The best order of 6 unequal ions on a ring

6 classical particles move on a circle of radius 1: 4 of kind A (charge q = 4), 1 of kind B (charge q = 6) and 1 of kind C (charge q = 9). A pair at chord distance r adds qq′/r. Find the order in the ground state, and enclose its energy E₀.

Bounds, including the cost of other orders, are rounded outwards (lower ones down, upper ones up), and the closest rival's energy down and its slack up. Percentages come from the printed bounds.

Clusters first. Each pair is best off diametrically opposite, which gives AA 6 × 8, AB 4 × 12, AC 4 × 18, BC 1 × 27. So E₀ ≥ 195. The sum of a triple's three such pair energies has the minimum (certified as below) AAA 27.713 (×4), AAB 36.823 (×6), AAC 50.162 (×6), ABC 65.133 (×4). Each pair lies in 4 triples, and dividing the total by 4 gives E₀ ≥ 223.32. The 15 clusters of 4, divided by 6, give 245.66. The 6 clusters of 5, divided by 4, give 264.29.

In a fixed cyclic order a pair's angle θ stays between 0 and 2π, and with r = 2 sin(θ/2) its energy has a second derivative of at least (1/8)qq′. Under shifts δ with Σqδ = 0, the pairs' Taylor terms ½ × (1/8)qq′(δ − δ′)² add up to (31/16)Σqδ², as Σq = 31. So trial angles with net torques G (per radian) bound their whole order by E ≥ E_trial − Σ (4/31)G²/q. Take AABAAC at 0, 51.7, 110.6, 169.5, 221.1, 290.6 degrees. For each later particle, a row gives the distance, the pair energy and the torque on that particle, each calculated from the angles.
A₁ | 0.872, 18.347925, 18.9351 | 1.644, 14.595982, 5.0534 | 1.992, 8.033702, 0.3691 | 1.873, 8.543666, −1.6014 | 1.139, 31.618913, −22.8318
A₂ | 0.983, 24.40692, 21.6135 | 1.713, 9.342879, 2.818 | 1.991, 8.034349, 0.3727 | 1.742, 20.671002, −5.8356
B₃ | 0.983, 24.40692, 21.6135 | 1.643, 14.604813, 5.0659 | 2, 27, 0
A₄ | 0.87, 18.381039, 19.0115 | 1.742, 20.671002, 5.8356
A₅ | 1.14, 31.579127, 22.7606
particle | G | slack
A₁ | 0.0756 | 0.00018
A₂ | −0.0335 | 3.6×10⁻⁵
B₃ | −0.0125 | 3.4×10⁻⁶
A₄ | −0.0465 | 7.0×10⁻⁵
A₅ | 0.0881 | 0.00025
C₆ | −0.0712 | 7.3×10⁻⁵
The rows' pair energies sum to 81.140188 + 62.45515 + 66.011733 + 39.052041 + 31.579127. The minimum for AABAAC is therefore in [280.23762, 280.23824].

trial for AABAAC | lower | upper | gap/E₀
equal spacing | 265 | 283 | 6.4%
equilibrium rounded to 5° | 279.68 | 280.31 | 0.22%
equilibrium rounded to 1° | 280.161 | 280.251 | 0.032%
equilibrium rounded to 0.1° | 280.23762 | 280.23824 | 0.00022%
Measured from the final upper bound, the cluster bounds leave 30%, 20%, 12% and 5.7%.

The closest rival, AAABAC, taken at 0, 51, 102, 161, 221, 291, has the torques 0.051, 0.52, 0.087, −0.047, −0.135, −0.475, so it can't go below its energy less its slack, 280.2936 − 0.0130 = 280.2806. Certifying all 3 orders (up to rotation and reflection) at their equilibria, in interval arithmetic, took under 0.01 s.
rank | order | spacings, each to the nearest degree | E, at least
1 | AABAAC | 52, 59, 59, 52, 69, 69 | 280.23816
2 | AAABAC | 51, 51, 59, 60, 70, 69 | 280.2904
3 | AAAABC | 51, 50, 51, 59, 79, 69 | 280.573
The first equilibrium's energy is at most 280.23817. So 280.23816 ≤ E₀ ≤ 280.23817, and the ground state is AABAAC. Any inequivalent order costs at least 0.052 more, about 0.019% of E₀.